Bounds along a uniform stretch of BH⁴⁺

Two electrons move in the continuum around fixed nuclei: B and H are a distance R apart. In atomic units Ĥ = h₁ + h₂ + 1/r₁₂ + 5/R, with h = −∇²/2 − 5/r_B − 1/r_H, and the last term of Ĥ is the Coulomb energy among the centres. A third electron is also added, with its own h and repulsions. The point group is C∞v, of whose rotations about the z axis only multiples of 45° are used to sort the states. Enclose the lowest singlet, triplet, doublet and quartet at R = 0.3, 0.5, 0.8, 1.25, 2 and 3, and the two-electron levels between those sizes.

Bounds are rounded outwards (lower ones down, upper ones up), with a²L rounded down and the tangents' coefficients up. Gaps come from the printed numbers.

Certified lower bounds on the lowest few levels of h are:

R | 1σ | 2σ | 1π | 3σ
0.3 | −15.542 | −4.721 | −4.391 | −4.167
0.5 | −14.500 | −4.884 | −4.258 | −3.988
0.8 | −13.760 | −4.813 | −4.060 | −3.812
1.25 | −13.303 | −4.396 | −3.829 | −3.653
2 | −13.004 | −3.845 | −3.601 | −3.505
3 | −12.836 | −3.541 | −3.451 | −3.401

The electrons' repulsion is positive, so filling those levels gives a lower bound, called bare. Bazley's bound restores part of the repulsion, by the Cauchy–Schwarz inequality 1/r₁₂ ≥ (Q r₁₂ Q)⁻¹ on a set Q of orbital pairs. Correlated Gaussians give the upper bound. If that lies below Bazley's bound ρ on the next level of the same symmetry (or a later one, if several are treated together), their residual, weighted by the inverse kinetic energy, gives a third lower bound (Temple and Lehmann). The lowest singlet has no node and so is totally symmetric, while for other spins the lower bounds are taken over every symmetry and Gaussians are tried in the likeliest. The leading configurations' weights are uncertified. These first tables omit the Coulomb energy among the centres, and give in brackets the gap to the upper bound as a share of the trial function's mean electron repulsion W.

R | lowest singlet found | W | bare | Bazley | ρ | best enclosure
0.3 | ¹Σ⁺ (1σ)² 99% | 2.981 | −31.084 | −28.144 (6.2%) | −18.821 | [−27.9594752, −27.9594434] (0.0011%)
0.5 | ¹Σ⁺ (1σ)² 99% | 2.848 | −29.000 | −26.181 (6.3%) | −17.951 | [−26.0027078, −26.0026894] (0.00065%)
0.8 | ¹Σ⁺ (1σ)² 98% | 2.812 | −27.520 | −24.744 (6.9%) | −17.29 | [−24.5511759, −24.5511604] (0.00055%)
1.25 | ¹Σ⁺ (1σ)² 98% | 2.813 | −26.606 | −23.823 (6.7%) | −16.604 | [−23.6356222, −23.6356112] (0.00039%)
2 | ¹Σ⁺ (1σ)² 98% | 2.814 | −26.008 | −23.221 (6.7%) | −14.746 (above three levels) | [−23.031637, −23.031621] (0.00057%)
3 | ¹Σ⁺ (1σ)² 98% | 2.815 | −25.672 | −22.884 (6.6%) | −15.345 | [−22.6977835, −22.6977610] (0.00080%)

R | lowest triplet found | W | bare | Bazley | ρ | best enclosure
0.3 | ³Σ⁺ 1σ 2σ 95% | 1.187 | −20.263 | −19.005 (1.1%) | −18.696 | [−18.99459, −18.99251] (0.18%)
0.5 | ³Σ⁺ 1σ 2σ 97% | 1.173 | −19.384 | −18.158 (0.99%) | −17.498 | [−18.147370, −18.146427] (0.080%)
0.8 | ³Σ⁺ 1σ 2σ 98% | 1.077 | −18.573 | −17.454 (1.2%) | −16.593 | [−17.441707, −17.441365] (0.032%)
1.25 | ³Σ⁺ 1σ 2σ 97% | 0.936 | −17.699 | −16.714 (0.89%) | −15.983 | [−16.706065, −16.705714] (0.038%)
2 | ³Σ⁺ 1σ 2σ 93% | 0.838 | −16.849 | −15.936 (1.1%) | −15.536 | [−15.927755, −15.927103] (0.078%)
3 | ³Σ⁺ 1σ 2σ 82%, 1σ 3σ 14% | 0.843 | −16.377 | −15.456 (0.97%) | −15.245 | [−15.45201, −15.44780] (0.50%)

R | lowest doublet found | W | bare | Bazley | ρ | best enclosure
0.3 | ²Σ⁺ | 4.924 | −35.805 | −30.460 (4.3%) | −29.123 (above two levels) | [−30.306, −30.249] (1.2%)
0.5 | ²Σ⁺ | 4.932 | −33.884 | −28.662 (4.3%) | −28.227 | [−28.586, −28.452] (2.7%)
0.8 | ²Σ⁺ | 4.787 | −32.333 | −27.354 (4.7%) | −26.656 | [−27.1611, −27.1307] (0.64%)
1.25 | ²Σ⁺ | 4.506 | −31.002 | −26.310 (4.6%) | −25.606 | [−26.1219, −26.1047] (0.38%)
2 | ²Σ⁺ | 4.215 | −29.853 | −25.358 (4.8%) | −24.88 | [−25.1853, −25.1568] (0.68%)
3 | ²Σ⁺ | 4.161 | −29.213 | −24.704 (4.8%) | −24.434 | [−24.6015, −24.5054] (2.3%)

R | lowest quartet found | W | bare | Bazley | ρ | best enclosure
0.3 | ⁴Σ⁺ | 2.724 | −24.654 | −21.490 (0.89%) | −20.051 | [−21.47486, −21.46583] (0.33%)
0.5 | ⁴Σ⁺ | 2.678 | −23.642 | −20.497 (0.87%) | −19.228 | [−20.48370, −20.47373] (0.37%)
0.8 | ⁴Σ⁺ | 2.534 | −22.633 | −19.670 (0.90%) | −18.521 | [−19.664, −19.6471] (0.67%)
1.25 | ⁴Σ⁺ | 2.323 | −21.528 | −18.837 (0.78%) | −17.772 | [−18.8336, −18.8189] (0.63%)
2 | ⁴Σ⁺ | 2.145 | −20.450 | −17.957 (0.83%) | −17.213 | [−17.957, −17.9393] (0.83%)
3 | ⁴Σ⁺ | 2.149 | −19.828 | −17.347 (0.84%) | −16.795 | [−17.347, −17.3289] (0.84%)

R | triplet − singlet with Bazley's bounds | with the best
0.3 | [8.9544434, 9.15149] | [8.9648534, 8.9669652]
0.5 | [7.8446894, 8.034573] | [7.8553194, 7.8562808]
0.8 | [7.0971604, 7.302635] | [7.1094534, 7.1098109]
1.25 | [6.9216112, 7.117286] | [6.9295462, 6.9299082]
2 | [7.095621, 7.293897] | [7.103866, 7.104534]
3 | [7.2417610, 7.43620] | [7.2457510, 7.2499835]

Scaling lengths by R turns R²Ĥ into a kinetic energy plus R times a fixed potential, so for the total energy R²E is concave. At each size a, adding the centres' unrounded energy gives totals L ≤ E ≤ U. Chords of a²L bound R²E from below, and the trial function, of kinetic energy T, gives the tangent a²T + a(U − T)R from above. U is raised by 0.0001, which covers the rounding of T for R ≥ a/2.

a | singlet [L, U] | T | a²L | tangent | halfway to the next size
0.3 | [−11.2929, −11.2926] | 24.0849 | −1.0164 | 2.1677 − 10.6132R | E(0.4) ∈ [−15.7, −12.9]
0.5 | [−16.0028, −16.0025] | 22.4187 | −4.0007 | 5.6047 − 19.2106R | E(0.65) ∈ [−18.6, −16.2]
0.8 | [−18.3012, −18.3010] | 22.0118 | −11.7128 | 14.0876 − 32.2502R | E(1.025) ∈ [−20.2, −18.0]
1.25 | [−19.6357, −19.6355] | 22.0167 | −30.6808 | 34.4011 − 52.0652R | E(1.625) ∈ [−21.4, −19.0]
2 | [−20.5317, −20.5315] | 22.0289 | −82.1268 | 88.1156 − 85.1208R | E(2.5) ∈ [−21.8, −19.9]
3 | [−21.0312, −21.0309] | 22.0306 | −189.2808 | 198.2754 − 129.1845R | —

a | triplet [L, U] | T | a²L | tangent | halfway to the next size
0.3 | [−2.3280, −2.3257] | 17.2333 | −0.2096 | 1.5510 − 5.8677R | E(0.4) ∈ [−7.1, −4.9]
0.5 | [−8.1474, −8.1463] | 16.6185 | −2.0369 | 4.1547 − 12.3824R | E(0.65) ∈ [−10.9, −9.2]
0.8 | [−11.1918, −11.1912] | 15.8955 | −7.1628 | 10.1732 − 21.6693R | E(1.025) ∈ [−12.9, −11.4]
1.25 | [−12.7061, −12.7056] | 14.9811 | −19.8533 | 23.4080 − 34.6083R | E(1.625) ∈ [−14.0, −12.4]
2 | [−13.4278, −13.4270] | 14.4440 | −53.7112 | 57.7760 − 55.7420R | E(2.5) ∈ [−14.3, −13.0]
3 | [−13.7854, −13.7810] | 14.5826 | −124.0686 | 131.2434 − 85.0908R | —